Temple and Schur bounds for V₅ as an open chain of 5

Sites 1, 5 are V⁴⁺ (s = 1/2); sites 2, 3, 4 are V³⁺ (s = 1). H = Σ J Sᵢ·Sⱼ over 4 bonds (model values, cm⁻¹):
J = 22 on 2–3
J = 20 on 1–2, 4–5
J = 15 on 3–4
Bound E(S), the lowest energy of total spin S, and find the ground state's spin.

Bounds are rounded outwards (lower ones down, upper ones up), and the squared elements w and the terms of Schur's sum are rounded up. Errors and differences come from the printed numbers.

With S(…) summing spins, H is H₀ = 22 S(1,3)·S₂ + 20 S₄·S₅ plus V = −2 S₁·S₂ + 15 S₃·S₄. If S(1,3), S(1,2,3) and S(4,5) have spins a, b and c, H₀ has Kambe's levels ε = −11 a(a+1) + 11 b(b+1) + 10 c(c+1) − 49.5. Piece by piece,
  −2 S₁·S₂ ≥ −2×(1/2)×1 = −1
  15 S₃·S₄ ≥ −15×1×(1 + 1) = −30
So V ≥ −1 − 30 = −31.

By Weyl, a sector's nth level is at least its nth ε − 31; ρ is this bound for n = 2. Its first Kambe state has ⟨H⟩ = η ≥ E, where each bond of V adds J × projection factors × the dot product of the groups it joins. V's squared elements w to other states follow from 6j symbols, and only nonzero ones are listed. Temple gives E ≥ η − Σw/(ρ − η) if η < ρ. The Schur complement gives E ≥ L if L < ρ and Σ w/(ε − 31 − L) ≤ η − L.

S = 0, 4 multiplets: (a, b, c) = (3/2, 1/2, 1/2) at ε = −75, (1/2, 1/2, 1/2) at −42, (3/2, 3/2, 3/2) at −12, (1/2, 3/2, 3/2) at 21.
  η = −75 − 2×(1/3)×(−5/2) + 15×(10/9)×(4/3)×(−3/4) = −90, and ρ = −73.
  To (1/2, 1/2, 1/2) at −42: w = (−3×2 + 4×15)²×2/81 = 72
  To (3/2, 3/2, 3/2) at −12: w = 15²×20/81 < 55.56
  To (1/2, 3/2, 3/2) at 21: w = 15²×1/81 < 2.778
  Temple: E ≥ −90 − 130.338/17 ≥ −97.67.
  Schur: L = −94.47 works, as 72/21.47 + 55.56/51.47 + 2.778/84.47 ≤ 3.354 + 1.08 + 0.033 = 4.467 ≤ 4.47.

S = 1, 9 multiplets: (a, b, c) = (3/2, 1/2, 1/2) at ε = −75, (3/2, 1/2, 3/2) at −45, (1/2, 1/2, 1/2) at −42, (3/2, 3/2, 1/2) at −42, …
  η = −75 − 2×(1/3)×(−5/2) + 15×(10/9)×(4/3)×(1/4) = −610/9, between −67.778 and −67.777, and ρ = −76.
  To (3/2, 1/2, 3/2) at −45: w = 15²×200/729 < 61.73
  To (1/2, 1/2, 1/2) at −42: w = (−9×2 − 4×15)²×2/729 < 16.7
  To (3/2, 3/2, 1/2) at −42: w = 15²×320/729 < 98.77
  To (1/2, 1/2, 3/2) at −12: w = 15²×64/729 < 19.76
  To (3/2, 3/2, 3/2) at −12: w = 15²×100/729 < 30.87
  To (1/2, 3/2, 1/2) at −9: w = 15²×16/729 < 4.939
  To (1/2, 3/2, 3/2) at 21: w = 15²×5/729 < 1.544
  Temple fails, as η ≥ ρ.
  Schur: L = −85.24 works, as 61.73/9.24 + 16.7/12.24 + 98.77/12.24 + 19.76/42.24 + 30.87/42.24 + 4.939/45.24 + 1.544/75.24 ≤ 6.681 + 1.365 + 8.07 + 0.468 + 0.731 + 0.11 + 0.021 = 17.446 ≤ 17.462.

S = 2, 8 multiplets: (a, b, c) = (3/2, 1/2, 3/2) at ε = −45, (3/2, 3/2, 1/2) at −42, (1/2, 1/2, 3/2) at −12, (3/2, 3/2, 3/2) at −12, …
  η = −45 − 2×(1/3)×(−5/2) + 15×(10/9)×(2/3)×(3/4) = −35, and ρ = −73.
  To (3/2, 3/2, 1/2) at −42: w = 15²×10/81 < 27.78
  To (1/2, 1/2, 3/2) at −12: w = (−3×2 − 2×15)²×2/81 = 32
  To (3/2, 3/2, 3/2) at −12: w = 15²×40/81 < 111.2
  To (1/2, 3/2, 1/2) at −9: w = 15²×1/162 < 1.389
  To (1/2, 3/2, 3/2) at 21: w = 15²×2/81 < 5.556
  Temple fails, as η ≥ ρ.
  Schur: L = −73.82 works, as 27.78/0.82 + 32/30.82 + 111.2/30.82 + 1.389/33.82 + 5.556/63.82 ≤ 33.879 + 1.039 + 3.609 + 0.042 + 0.088 = 38.657 ≤ 38.82.

Diagonalization certifies −92.138 ≤ E(0) ≤ −92.137. Errors from that upper end, relative to η − E ≈ −90 + 92.137 = 2.137, with Schur and Ritz keeping the lowest Kambe states exactly:
  Weyl: ≥ −106 (649%)
  Temple: ≥ −97.67 (259%)
  1 state: ≥ −94.47 (109%), ≤ −90 (100%)
  2 states: ≥ −92.30 (7.6%), ≤ −91.30 (39%)
  3 states: ≥ −92.162 (1.2%), ≤ −92.00 (6.4%)
Second-order perturbation theory, −90 − 72/33 − 55.56/63 − 2.778/96 ≈ −93.09, is too low by 45% of η − E.

For other spins Weyl gives E(3) ≥ −43 from (3/2, 3/2, 3/2), E(4) ≥ 12 from (3/2, 5/2, 3/2). So S = 0 is lowest, by between −85.24 + 92.137 = 6.897 and −67.777 + 92.138 = 24.361 cm⁻¹.